Magnetization steps of spins 1 on a sawtooth chain of 3 triangles

All 7 sites have spin s = 1. H = Σ J Sᵢ·Sⱼ over 9 bonds:
J = 2 on 1–3, 3–5, 5–7
J = 1 on 1–2, 2–3, 3–4, 4–5, 5–6, 6–7
Bound the lowest energy E(S) of each total spin. With M the total Sᶻ, which M are provably the ground state's in H − hM?

Bounds on E(S) are rounded outwards (lower ones down, upper ones up), and the largest ε is rounded up. Gaps, steps and percentages come from the printed numbers.

The polarized state has E(7) = 6×1 + 3×2 = 12. A magnon Σ uᵢS⁻ᵢ lowers this by ε if εuᵢ = Σⱼ J sⱼ(uᵢ − uⱼ). Here Σⱼ J sⱼ is 3 on {1,7}, 2 on {2,4,6} and 6 on {3,5}, which leads to ε(ε³ − 13ε² + 40ε − 25)(ε³ − 11ε² + 36ε − 35) = 0. The largest ε is the top root of ε³ − 13ε² + 40ε − 25, just under 8.7593. With each spin split into 2s spins 1/2, magnons are bosons whose hard cores and SᶻSᶻ repulsion (J > 0) only raise the energy, so E(7 − k) ≥ 12 − 8.7593k, and ε is the saturation field.

For S = 5, split H − 6M into solvable pieces, whose minima add up to a lower bound. S(A) sums the spins on the sites A, and a ⊗ b → c gives the sizes of two spins and of their sum. M′ is a piece's own M:
  S₁·S₂ − 2M′ is least at 1 ⊗ 1 → 1: −1 − 2×1 = −3; likewise S₆·S₇
  S₁·S₃ − M′ is least at 1 ⊗ 1 → 0: −2 − 1×0 = −2; likewise S₅·S₇
  2 S₃·S₅ − 2M′ is least at 1 ⊗ 1 → 0: 2×(−2) − 2×0 = −4
  S₃·S(1,2,4) − 3M′ is least at 1 ⊗ 3 → 2: −4 − 3×2 = −10; likewise S₅·S(4,6,7)
Bonds in several pieces get their full J: 2×1 = 2 on 1–3 (and bonds equivalent by symmetry). The pieces' fields total 3 + 2 + 1 = 6 on 1, 3, 5, 7; 3 + 2 = 5 on 2, 6; 2×3 = 6 on 4. The field missing on single spins costs at most 2×1×1 = 2. The sum is −2×3 − 2×2 − 4 − 2×10 − 2 = −36, so at M = S, E(S) ≥ −36 + 6S.

A moment bound minimizes ⟨H⟩ requiring only ⟨O†O⟩ ≥ 0 for spin polynomials O of a given degree (at degree 3, scalars and vectors on connected sites), and that S² acts as S(S+1) in the moments used. From degree 2 it also uses two facts about a sector's lowest state: ⟨[H, Sᵢ·Sⱼ×Sₖ]⟩ = 0, and ⟨[O, [H, O]]⟩ ≥ 0 for O = Σ c Sᵢ·Sⱼ. At S = 5 the sizes are 12 (<0.1 s), 135 (<0.1 s) and 403 (0.3 s) moments. Certified bounds on E(S), with the pieces retuned for each S:
S | multiplets | magnons ≥ | pieces ≥ | degree 1 ≥ | degree 2 ≥ | degree 3 ≥ | trial ≤
6 | 6 | 3.240 | 2.000 | −5.843 | 3.199 | 3.240 | 3.241
5 | 21 | −5.519 | −6.000 | −9.850 | −3.460 | −3.350 | −3.348
4 | 49 | −14.278 | −9.250 | −12.148 | −7.644 | −7.538 | −7.532
3 | 84 | −23.038 | −12.000 | −13.297 | −9.806 | −9.664 | −9.645
2 | 105 | −31.797 | −13.000 | −13.501 | −10.628 | −10.368 | −10.301
1 | 91 | −40.556 | −14.000 | −13.501 | −10.744 | −10.471 | −10.354
0 | 36 | −49.316 | −14.000 | −13.492 | −10.643 | −10.401 | −10.351

Relative to the spectrum's width, about 12 + 10.354 = 22.354, the worst gaps to the trial energies are 174% for magnons (at S = 0), 16% for pieces (at S = 0), 41% for degree 1 (at S = 6), 1.7% for degree 2 (at S = 1) and 0.52% for degree 3 (at S = 1).

M = S is lowest wherever its trial energy − hS is below the lower bound − hS′ of every other spin S′. That proves these steps below saturation:
  M = 2 between h = −10.301 + 10.471 = 0.17 and −9.664 + 10.301 = 0.637
  M = 3 between h = −9.645 + 10.368 = 0.723 and −7.538 + 9.645 = 2.107
  M = 4 between h = −7.532 + 9.664 = 2.132 and −3.35 + 7.532 = 4.182
  M = 5 between h = −3.348 + 7.538 = 4.19 and 3.24 + 3.348 = 6.588
  M = 6 between h = 3.241 + 3.35 = 6.591 and 12 − 3.241 = 8.759
The widest of these, at 5/7 of the full M, spans 27% of the saturation field. The table leaves M = 0 and 1 undecided.